A donor with mass ratio 5 in a cavity of radius 4: a two-sided bound from Temple's inequality, and the terms that raise the lower bound

An electron moves at distance r from a charge 1 fixed at the origin, and at distance ρ from the z axis. Its mass is 5 along z and 1 across, so throughout, the z terms of ∇² and of products of gradients are divided by 5. A hard wall confines it to r ≤ 4. E is the ground-state energy. In the crystal's effective atomic units
  H = −∇²/2 + V, with V = −1/r.
The task is to bound E from both sides, without a basis set. Proved bounds are rounded outwards at each step, starting from unrounded values. The window and the final percentages come from the printed energies, and a number after “at most” is rounded up.

The configurations are 0 ≤ ρ ≤ r ≤ 4. The lowest state is unique and has no nodes, so it is a function of r and ρ. With Δ = ∇²,
  |∇r|² = 1/5 + 4ρ²/(5r²), |∇ρ|² = 1, ∇r·∇ρ = ρ/r, Δr = 2/r − 4ρ²/(5r³), Δρ = 1/ρ.

Let E₁ be the next level among states of this form, or the start of their continuum if there is none. On these states (H − E)(H − E₁) ≥ 0, as no level lies between. For a trial state with mean ⟨H⟩ < E₁ and variance σ² = ⟨H²⟩ − ⟨H⟩², that gives
  ⟨H⟩ − σ²/(E₁ − ⟨H⟩) ≤ E ≤ ⟨H⟩ (Temple's inequality).
E₁ may be replaced by a proved lower bound that is still above ⟨H⟩, but not by a variational estimate, which is too high. So first bound E₁ from below.

Leaving out the wall can only lower each level. What is left is K = −∇²/2 − 1/r. Raising the mass to 5 in every direction can only lower its levels. It is then hydrogen-like, with levels −5/(2n²), and among all states with this symmetry there is one with n = 1 below those with n = 2. This proves E₁ ≥ −0.625.

So use E₁ ≥ −0.625. Now take ψ = wP exp(−S), where w = 16 − r² vanishes on the wall. For any function g,
  H(g exp(−S)) = (Wg + ∇S·∇g − Δg/2) exp(−S), with W = V + ΔS/2 − |∇S|²/2.
The variance is the mean square of Hψ/ψ − ⟨H⟩, the deviation of the local energy. Each round shows how much of it lies in a few regions, but chooses its term by scanning a fixed list of 19 terms for P and 3 for S, with S limited to three terms in all. A constant in a denominator is tried at two values, and the better is used. Terms are ranked by the lower bound that they give. The best term, one of the next four, the one with the lowest ⟨H⟩ and a few drawn at random are shortlisted and optimized more thoroughly, and the best of them is kept. A large variational calculation, which is no part of the proof, is done first to set the regions and the constants, to measure gains and to judge when to stop.
The tables below are only computed. Those of the shortlists use unrounded values, and leave out near-ties with the best. For each state that is kept, P is optimized again after S is rounded, and ⟨H⟩ and σ² are enclosed by quadrature with rigorous error bounds.

Start with S = 1.1r and P = 1.
Then ⟨H⟩ ≈ −0.67158 and σ² ≤ 0.191. Temple's correction is at most 0.191/0.0465 ≤ 4.11, which proves −4.79 ≤ E ≤ −0.6715.

Round 1. Of four regions, which may overlap, those with the most variance are:
  region | probability | share of σ² | mean deviation there
  r < 0.31 | 4% | 38% | −0.6
  r > 1.8 | 13% | 8% | within ±0.005
  ρ < 0.23 | 7% | 44% | 0.1
With all the parameters optimized again for each shortlisted term:
  term | its coefficient | ⟨H⟩ | σ² | lower bound
  ρ²/r in P | 0.46 | −0.735 | 0.109 | −1.73
  1/(2 + r) in P | 7.7 | −0.673 | 0.185 | −4.52
  ρ² in S | −0.15 | −0.702 | 0.152 | −2.67
  ρ⁴/r² in P | 0.30 | −0.719 | 0.164 | −2.47
  ρ²/(3 + r²) in P | 1.7 | −0.718 | 0.155 | −2.38
Keep ρ²/r in P. Rounded, S = 1.6r and P = 1 + 0.44ρ²/r.
Then ⟨H⟩ ≈ −0.7342 and σ² ≤ 0.109. Temple's correction is at most 0.109/0.109 ≤ 1.00, which proves −1.735 ≤ E ≤ −0.734.

Round 2. Of four regions, which may overlap, those with the most variance are:
  region | probability | share of σ² | mean deviation there
  r < 0.31 | 6% | 34% | −0.39
  r > 1.8 | 7% | 12% | −0.22
  ρ < 0.23 | 8% | 34% | −0.14
With all the parameters optimized again for each shortlisted term:
  term | its coefficient | ⟨H⟩ | σ² | lower bound
  ρ⁴/r² in P | 0.56 | −0.7726 | 0.0343 | −1.005
  ρ⁴ in P | 0.098 | −0.7588 | 0.0739 | −1.311
  ρ⁶/r⁵ in P | 0.16 | −0.7445 | 0.0886 | −1.485
  ρ² in S | −0.20 | −0.7674 | 0.0444 | −1.079
Keep ρ⁴/r² in P. Rounded, S = 2r and P = 1 + 0.57ρ²/r + 0.6ρ⁴/r².
Then ⟨H⟩ ≈ −0.7730 and σ² ≤ 0.0352. Temple's correction is at most 0.0352/0.147 ≤ 0.240, which proves −1.013 ≤ E ≤ −0.772.

Round 3. Of four regions, which may overlap, those with the most variance are:
  region | probability | share of σ² | mean deviation there
  r < 0.31 | 7% | 29% | −0.23
  r > 1.8 | 7% | 27% | −0.19
  ρ > 1.8 | 5% | 25% | −0.32
With all the parameters optimized again for each shortlisted term:
  term | its coefficient | ⟨H⟩ | σ² | lower bound
  ρ²/(2 + r) in P | −0.74 | −0.7765 | 0.0292 | −0.969
  ρ² in S | −0.12 | −0.7793 | 0.0242 | −0.936
  1/(3 + r²) in P | 22 | −0.7804 | 0.0253 | −0.943
  ρ⁶/r⁵ in P | 0.092 | −0.7725 | 0.0267 | −0.954
  rρ⁴ in P | 0.045 | −0.7802 | 0.0211 | −0.916
Keep rρ⁴ in P, although 1/(3 + r²) in P gives a lower ⟨H⟩. Rounded, S = 2.1r and P = 1 + 0.64ρ²/r + 0.6ρ⁴/r² + 0.05rρ⁴.
Then ⟨H⟩ ≈ −0.7813 and σ² ≤ 0.0216. Temple's correction is at most 0.0216/0.156 ≤ 0.139, which proves −0.921 ≤ E ≤ −0.781.

Round 4. Of four regions, which may overlap, those with the most variance are:
  region | probability | share of σ² | mean deviation there
  r < 0.31 | 7% | 42% | −0.08
  r > 1.8 | 10% | 16% | 0.06
  ρ < 0.23 | 8% | 37% | −0.02
With all the parameters optimized again for each shortlisted term:
  term | its coefficient | ⟨H⟩ | σ² | lower bound
  r² − ρ² in S | 0.42 | −0.7873 | 0.0138 | −0.872
  1/(0.5 + r) in P | −0.050 | −0.7835 | 0.0177 | −0.895
  r in P | 0.22 | −0.7824 | 0.0192 | −0.904
  ρ²/(3 + r²) in P | −0.52 | −0.7815 | 0.0195 | −0.906
  ρ⁶/r⁵ in P | 0.10 | −0.7829 | 0.0116 | −0.856
Keep ρ⁶/r⁵ in P, although r² − ρ² in S gives a lower ⟨H⟩. Rounded, S = 2.1r and P = 1 + 0.6ρ²/r + 0.53ρ⁴/r² + 0.05rρ⁴ + 0.1ρ⁶/r⁵.
Then ⟨H⟩ ≈ −0.78246 and σ² ≤ 0.0119. Temple's correction is at most 0.0119/0.157 ≤ 0.0758, which proves −0.8583 ≤ E ≤ −0.7824.

Round 5. Of four regions, which may overlap, those with the most variance are:
  region | probability | share of σ² | mean deviation there
  r > 1.8 | 10% | 27% | 0.05
  ρ < 0.23 | 8% | 16% | −0.03
  ρ > 1.8 | 8% | 21% | 0.03
With all the parameters optimized again for each shortlisted term:
  term | its coefficient | ⟨H⟩ | σ² | lower bound
  r² − ρ² in S | 0.39 | −0.7877 | 0.00533 | −0.820
  r in P | −0.27 | −0.7827 | 0.0105 | −0.849
  1/(2 + r) in P | 0.36 | −0.7823 | 0.0115 | −0.855
  r²ρ² in P | no gain (meaning under about 1% of what is left to gain)
  ρ²/(r(0.5 + r)) in P | no gain
  1/(0.5 + r²) in P | 0.034 | −0.7831 | 0.0109 | −0.852
Keep r² − ρ² in S. Rounded, S = 2.05r + 0.4(r² − ρ²) and P = 1 + 0.57ρ²/r + 0.46ρ⁴/r² + 0.04rρ⁴ + 0.09ρ⁶/r⁵.
Then ⟨H⟩ ≈ −0.78746 and σ² ≤ 0.00543. Temple's correction is at most 0.00543/0.162 ≤ 0.0336, which proves −0.8211 ≤ E ≤ −0.7874.

Round 6. Of four regions, which may overlap, those with the most variance are:
  region | probability | share of σ² | mean deviation there
  r < 0.31 | 8% | 15% | −0.033
  r > 1.8 | 8% | 18% | −0.02
  ρ < 0.23 | 9% | 17% | within ±0.005
With all the parameters optimized again for each shortlisted term:
  term | its coefficient | ⟨H⟩ | σ² | lower bound
  ρ²/(0.5 + r²) in P | −0.033 | −0.78773 | 0.00511 | −0.8191
  ρ² in S | −0.13 | −0.78817 | 0.00299 | −0.8065
  1/(0.5 + r²) in P | 0.023 | −0.78782 | 0.00495 | −0.8182
  r³ in P | 0.10 | −0.78799 | 0.00395 | −0.8122
Keep ρ² in S. Rounded, S = 2.08r + 0.35(r² − ρ²) − 0.13ρ² and P = 1 + 0.57ρ²/r + 0.27ρ⁴/r² + 0.004rρ⁴ + 0.13ρ⁶/r⁵.
Then ⟨H⟩ ≈ −0.78819 and σ² ≤ 0.00306. Temple's correction is at most 0.00306/0.163 ≤ 0.0188, which proves −0.8070 ≤ E ≤ −0.7881.
In one more round, the best term closes less than a fifth of the gap from the last table's best bound to the large calculation's E, so stop here.

The window is 0.019 wide. The large variational calculation gives E ≈ −0.7891 and E₁ ≤ −0.111 (computed). So 95% of the window lies below E, and a better bound on E₁ could cut Temple's correction by at most 76%.